Temple and Schur bounds for Cr₃V₂ as a ring of 5

Sites 1, 4, 5 are Cr³⁺ (s = 3/2); sites 2, 3 are V⁴⁺ (s = 1/2). H = Σ J Sᵢ·Sⱼ over 5 bonds (model values, cm⁻¹):
J = 20 on 1–5, 2–3, 4–5
J = 10 on 1–2, 3–4
Bound E(S), the lowest energy of total spin S, and find the ground state's spin.

Bounds are rounded outwards (lower ones down, upper ones up), and the terms of Schur's sum are rounded up. Errors and differences come from the printed numbers.

With S(…) summing spins, H is H₀ = 20 S(1,4)·S₅ + 20 S₂·S₃ plus V = 10 S₁·S₂ + 10 S₃·S₄. If S(1,4), S(1,4,5) and S(2,3) have spins a, b and c, H₀ has Kambe's levels ε = −10 a(a+1) + 10 b(b+1) + 10 c(c+1) − 52.5. Piece by piece,
  10 S₁·S₂ ≥ −10×(1/2)×(3/2 + 1) = −12.5
  10 S₃·S₄ ≥ −10×(1/2)×(3/2 + 1) = −12.5
So V ≥ −12.5 − 12.5 = −25.

By Weyl, a sector's nth level is at least its nth ε − 25; ρ is this bound for n = 2. Its first Kambe state has ⟨H⟩ = η ≥ E, where each bond of V adds J × projection factors × the dot product of the groups it joins. V's squared elements w to other states follow from 6j symbols, and only nonzero ones are listed. Temple gives E ≥ η − Σw/(ρ − η) if η < ρ. The Schur complement gives E ≥ L if L < ρ and Σ w/(ε − 25 − L) ≤ η − L.

S = 1/2, 8 multiplets: (a, b, c) = (3, 3/2, 1) at ε = −115, (2, 1/2, 0) at −105, (2, 1/2, 1) at −85, (1, 1/2, 0) at −65, …
  η = −115 + 10×(4/5)×(1/2)×(−5/2) + 10×(1/2)×(4/5)×(−5/2) = −135, and ρ = −130.
  To (2, 1/2, 0) at −105: w = (10 + 10)²×21/80 = 105
  Temple: E ≥ −135 − 105/5 ≥ −156.00, worse than Weyl's −140.
  Schur: L = −143.05 works, as 105/13.05 ≤ 8.046 ≤ 8.05. Weyl's −140 is better.

S = 3/2, 13 multiplets: (a, b, c) = (3, 3/2, 0) at ε = −135, (3, 3/2, 1) at −115, (2, 1/2, 1) at −85, (2, 3/2, 0) at −75, …
  η = −135 + 0 + 0 = −135, and ρ = −140.
  To (2, 1/2, 1) at −85: w = (10 + 10)²×21/160 = 52.5
  To (2, 3/2, 1) at −55: w = (10 + 10)²×21/400 = 21
  To (2, 5/2, 1) at −5: w = (10 + 10)²×3/800 = 1.5
  Temple fails, as η ≥ ρ.
  Schur: L = −140.01 works, as 52.5/30.01 + 21/60.01 + 1.5/110.01 ≤ 1.75 + 0.35 + 0.014 = 2.114 ≤ 5.01. Only L < ρ stops L from rising, although V doesn't couple the first state to the second.

S = 5/2, 12 multiplets: (a, b, c) = (3, 3/2, 1) at ε = −115, (3, 5/2, 0) at −85, (3, 5/2, 1) at −65, (2, 3/2, 1) at −55, …
  η = −115 + 10×(4/5)×(1/2)×(3/2) + 10×(1/2)×(4/5)×(3/2) = −103, and ρ = −110.
  To (3, 5/2, 1) at −65: w = (10 + 10)²×7/50 = 56
  To (2, 5/2, 0) at −25: w = (10 + 10)²×1/400 = 1
  Temple fails, as η ≥ ρ.
  Schur: L = −110.01 works, as 56/20.01 + 1/60.01 ≤ 2.799 + 0.017 = 2.816 ≤ 7.01. Only L < ρ stops L from rising, although V doesn't couple the first state to the second.

Diagonalization certifies −138.2714 ≤ E(1/2) ≤ −138.2713. Errors from that upper end, relative to η − E ≈ −135 + 138.2713 = 3.2713, with Schur and Ritz keeping the lowest Kambe states exactly:
  Weyl: ≥ −140 (53%)
  Temple: ≥ −156.00 (542%)
  1 state: ≥ −143.05 (146%), ≤ −135 (100%)
  2 to 5 states: ≥ −138.318 (1.4%), ≤ −138.16 (3.4%)
  7 states: ≥ −138.2714 (<0.01%), ≤ −138.2713 (<0.01%)
Second-order perturbation theory, −135 − 105/10 ≈ −145.50, is too low by 221% of η − E.

For other spins Weyl gives E(7/2) ≥ −90 from (3, 5/2, 1), E(9/2) ≥ −20 from (3, 7/2, 1), E(11/2) ≥ 70 from (3, 9/2, 1). That leaves S = 1/2 and 3/2 open. With every sector diagonalized, E(1/2) ≤ −138.2713 and any other spin has E ≥ −136.111, so 1/2 is lowest, by at least 2.1603 cm⁻¹.